Critical couplings of the short-range Ewald potential in two dimensions, from Birman–Schwinger traces

In the continuum in two dimensions, H = −∇² − g v(r) (ħ = 1, mass ½), with v(r) = erfc(r)/r. Bound states with |m| = 1 appear at couplings g₁ < g₂ < …. Bound the first two from the sums Tₙ = Σⱼ gⱼ⁻ⁿ, then repeat for |m| = 2 and for |m| = 3.

Bounds are rounded outwards (lower ones down, upper ones up). Percentages come from the printed numbers.

At zero energy the radial function is r f, with f″ + 3f′/r = −g v f and f(0) = 1. It decays when the Jost function D(g) = f(∞) vanishes. Expanding f = Σ(−g)ⁿfₙ gives f₀ = 1 and fₙ₊₁(r) = ∫₀^r s v(s) [1 − (s/r)²] fₙ(s) ds/2, and these nested integrals were enclosed with piecewise Taylor polynomials in 0.3 s. With D = Σ(−g)ⁿdₙ:

d₁ = ∫ r v dr/2 ≈ 0.2820948
d₂ ≈ 0.02977128, d₃ ≈ 0.001668006, d₄ ≈ 0.00005813897, d₅ ≈ 1.383811×10⁻⁶, d₆ ≈ 2.393001×10⁻⁸

Decimals are shown rounded, and later steps use unrounded values. D is the determinant Π(1 − g/gⱼ) of a positive kernel, so T₁ = d₁, T₂ = d₁T₁ − 2d₂, and so on by Newton's identities:

T₂ ≈ 0.07957747 − 0.05954256 ≈ 0.02003491
T₃ ≈ 0.0056517436 − 0.0083983233 + 0.0050040176 ≈ 0.002257438
T₄ ≈ 0.00063681147 − 0.00059646492 + 0.00047053577 − 0.00023255589 ≈ 0.0002783264
T₅ ≈ 0.00003524432, T₆ ≈ 4.503500×10⁻⁶

Positivity means Tₙ^(−1/n) < g₁ < Tₙ₋₁/Tₙ. By Bonferroni's inequalities, the first zero of D cut off at order n is a lower bound for odd n and an upper one for even n. A validated node count gives 7.78569 < g₁ < 7.78570, and brackets give each printed bound's relative error, from the middle of that interval.

n | Tₙ^(−1/n) | Tₙ₋₁/Tₙ | zero at order n
1 | 3.54 (55%) | none | 3.54 (55%)
2 | 7.06 (9.3%) | 14.09 (81%) | none
3 | 7.62 (2.1%) | 8.88 (14%) | 6.17 (21%)
4 | 7.742 (0.56%) | 8.12 (4.3%) | none
5 | 7.772 (0.18%) | 7.90 (1.5%) | 7.65 (1.7%)
6 | 7.7817 (0.051%) | 7.826 (0.52%) | 7.801 (0.20%)

Four traces also define a 2×2 Ritz problem, (T₁ − gT₂)(T₃ − gT₄) = (T₂ − gT₃)², or g² − 69.31603g + 490.2219 = 0. Its roots G₁ ≈ 7.9943 and G₂ ≈ 61.322 give g₁ ≤ 8.00, 1.6 times closer than T₃/T₄, and g₂ ≤ 61.4. Taking G₂⁻⁴ ≈ 7.07×10⁻⁸ out of T₄ raises that trace's bound from 7.74214 to g₁ ≥ 7.74263, which removes 1.1% of its error. Taking G₁⁻² ≈ 0.015647 out of T₂ gives g₂ ≥ 15.0, which is 27% below the node count's g₂ ≈ 20.483.

For |m| = 2, the kernel is [1 − (s/r)⁴]/4:
d₁ = ∫ r v dr/4 ≈ 0.1410474
d₂ ≈ 0.008583906, d₃ ≈ 0.0003054542, d₄ ≈ 7.246740×10⁻⁶
T₂ ≈ 0.019894368 − 0.017167813 ≈ 0.002726555
T₃ ≈ 0.00038457348 − 0.00121073765 + 0.00091636262 ≈ 0.00009019845
T₄ ≈ 0.0000127222563 − 0.0000234044930 + 0.0000430835204 − 0.0000289869611 ≈ 3.414323×10⁻⁶
Then g² − 200.7964g + 4506.009 = 0, so 23.26 ≤ g₁ ≤ 25.8 and, from T₃, 31.6 ≤ g₂ ≤ 176.

For |m| = 3, the kernel is [1 − (s/r)⁶]/6:
d₁ = ∫ r v dr/6 ≈ 0.09403160
d₂ ≈ 0.004008444, d₃ ≈ 0.0001040060, d₄ ≈ 1.859484×10⁻⁶
T₂ ≈ 0.0088419413 − 0.0080168884 ≈ 0.0008250529
T₃ ≈ 0.000077581040 − 0.000376920411 + 0.000312017875 ≈ 0.00001267850
T₄ ≈ 1.1921800×10⁻⁶ − 3.3071784×10⁻⁶ + 9.7798464×10⁻⁶ − 7.4379343×10⁻⁶ ≈ 2.269137×10⁻⁷
Then g² − 410.8829g + 19321.56 = 0, so 45.8 ≤ g₁ ≤ 54.2 and, from T₄, 54.8 ≤ g₂ ≤ 357.

In these two cases node counts give g₁ ≈ 23.862 and 48.225, and g₂ ≈ 43.707 and 75.167, so g₂/g₁ goes from 2.63 to 1.83 and 1.56. Bargmann's 1/T₁ now falls short of g₁ by 70% and 78%, and T₂^(−1/2) by 20% and 28%. These intervals don't order the second |m| = 1 level and the first |m| = 3 level, which the node count puts at g ≈ 20.483 and 48.225.